Onsager's lower bound for La¹⁶⁺

La¹⁶⁺ (niobium-like lanthanum) has 41 electrons and a fixed nucleus, with H = Σᵢ(−½∇ᵢ² − 57/rᵢ) + W (continuum, nonrelativistic, atomic units), where W sums 1/rᵢⱼ over 820 pairs. Bound its lowest energy E by replacing W with a one-electron potential.

Bounds are rounded outwards (lower ones down, upper ones up). Gaps and percentages come from the printed numbers.

The Hartree–Fock determinant [Kr] 4d⁵ ⁶S gives E ≤ −8128. Its repulsion, 2453, is a spherical Hartree energy of 2636 less X = 183 for exchange and self-interaction. Dropping W leaves hydrogenic shells with 2, 8, 18 and 13 electrons, so E ≥ −57²(2/2 + 8/8 + 18/18 + 13/32) ≥ −11067.

Smear each electron into a unit cloud ∝ exp(−|x − xᵢ|²/s²). By Newton's theorem two clouds repel by at most 1/rᵢⱼ, and the 41 clouds minus any screening charge σ have positive Coulomb energy, a square that we drop. If σ is a sum of Gaussians with charges q and radii a,

W ≥ Σᵢu(rᵢ) − D,  u(r) = Σq erf(r/√(a² + s²))/r − 1/(√(2π)s),  D = ΣΣqq′/√(π(a² + a′²)).

The electrons are now independent, so E is at least the sum of the 41 lowest levels of −½∇² − 57/r + u, less D. One Gaussian, with q = 34, a = 0.2 and s = 0.066, makes u = 34 erf(r/√0.044356)/r − 1/(0.066√(2π)) and D = 34²/(0.2√(2π)) ≤ 2305.89. Sturm counts bound the levels from below, per electron: 1s² −1449.64, 2s² −246.03, 2p⁶ −241.75, 3s² −65.49, 3p⁶ −60.83, 3d¹⁰ −49.93, 4s² −32.59, 4p⁶ −30.80, 4d⁵ −27.18, so E ≥ −6222.98 − 2305.89 ≥ −8529.

Mean radii run from 0.027 to 0.69, so let each electron take, at each r, the allowed s that makes u largest. Each row refits the parameters (the first four rows start from the later ones), and its gap is measured from −8128.

Gaussians in σ | total charge | allowed widths | E ≥ | gap | gap/X | seconds
1 | 34 | 0.066 | −8529 | 401 | 2.19 | 0.7
4 | 41.08 | 0.058 | −8441 | 313 | 1.71 | 1
4 | 41 | 0.035, 0.1 | −8350 | 222 | 1.21 | 0.8
4 | 41.06 | 0.031, 0.072, 0.18 | −8325 | 197 | 1.08 | 0.9
1 | 33.6 | all | −8444 | 316 | 1.73 | 0.5
2 | 38.5 | all | −8317 | 189 | 1.03 | 0.6
3 | 40.7 | all | −8302 | 174 | 0.951 | 1
4 | 40.8 | all | −8300 | 172 | 0.940 | 2

Of the first row's gap, more Gaussians alone remove 22%, free widths alone 21%, and both 57%.

With the single width 0.058, (q, a) = (0.98, 0.062), (5.7, 0.081), (17.5, 0.2), (16.9, 0.55) gives D ≤ 2459.60 and, per electron, the lower bounds 1s² −1427.58, 2s² −237.79, 2p⁶ −230.47, 3s² −63.34, 3p⁶ −58.77, 3d¹⁰ −48.50, 4s² −26.20, 4p⁶ −24.39, 4d⁵ −20.86, so E ≥ −5980.90 − 2459.60 ≥ −8441.

The last row's (q, a) = (1.7, 0.026), (6.1, 0.075), (17, 0.21), (16, 0.56) gives D ≤ 2562.78 (the unrounded sum of self-energies near 44.3, 198, 549, 182 and cross terms near 147, 154, 54.7, 525, 195, 513). At a few radii, with one term for each Gaussian and the smeared electron's self-energy last, adding the terms as rounded:

r | best s | u(r) | screened charge 57 − ru
0.02 | 0.019 | 53 + 87 + 91 + 32 − 21 = 242 | 52.2
0.05 | 0.028 | 31.8 + 76.0 + 88.9 + 32.1 − 14.2 = 214.6 | 46.3
0.1 | 0.044 | 16.9 + 54.7 + 83.3 + 31.8 − 9.1 = 177.6 | 39.2
0.2 | 0.073 | 8.5 + 30.3 + 67.7 + 30.7 − 5.5 = 131.7 | 30.7
0.5 | 0.17 | 3.40 + 12.20 + 33.70 + 24.74 − 2.35 = 71.69 | 21.2
1 | 0.37 | 1.70 + 6.10 + 16.98 + 15.44 − 1.08 = 39.14 | 17.9
2 | 0.86 | 0.85 + 3.05 + 8.49 + 7.95 − 0.46 = 19.88 | 17.2

Its lowest levels, beside those of the bare nucleus:

subshell | electrons | −57²/2n² | level ≥ | running sum
1s | 2 | −1625 | −1389.15 | −2778.30
2s | 2 | −406 | −230.32 | −3238.94
2p | 6 | −406 | −219.60 | −4556.54
3s | 2 | −181 | −60.92 | −4678.38
3p | 6 | −181 | −56.14 | −5015.22
3d | 10 | −181 | −47.06 | −5485.82
4s | 2 | −102 | −22.23 | −5530.28
4p | 6 | −102 | −20.33 | −5652.26
4d | 5 | −102 | −16.91 | −5736.81

So E ≥ −5736.81 − 2562.78 ≥ −8300, and the gap of 172 is 2.1% of the upper bound's size and 7.0% of the repulsion. Deleting each Gaussian in turn, without refitting, costs 45, 249, 666 and 197.

Evaluating each step in the determinant splits the gap (uncertified):

source | first row | last row
smearing | 179.1 | 75.0
square: clouds about their mean | 131.2 | 93.9
square: that mean minus σ | 79.0 | 0.4
the rest: orbital relaxation, mesh and rounding | 11.7 | 2.7

The hole energy, u minus the potential of σ, stands in for exchange. Per electron:

orbital | ⟨r⟩ | s there | exchange | hole energy | ratio
1s | 0.027 | 0.021 | −19.8 | −30.0 | 1.5
2s | 0.11 | 0.047 | −7.86 | −13.7 | 1.7
2p | 0.097 | 0.043 | −7.77 | −15.3 | 2.0
3s | 0.30 | 0.10 | −3.73 | −6.74 | 1.8
3p | 0.29 | 0.099 | −3.58 | −7.03 | 2.0
3d | 0.26 | 0.090 | −3.34 | −7.31 | 2.2
4s | 0.65 | 0.23 | −1.63 | −3.13 | 1.9
4p | 0.67 | 0.23 | −1.45 | −3.10 | 2.1
4d | 0.69 | 0.24 | −1.36 | −2.97 | 2.2

Summed over the determinant's electrons, hole energies overshoot exchange by 20, 57, 66 and 21 in shells n = 1, 2, 3 and 4. The gap is 11 times the 4d orbital's binding energy, 16.1, far too coarse for ionization energies.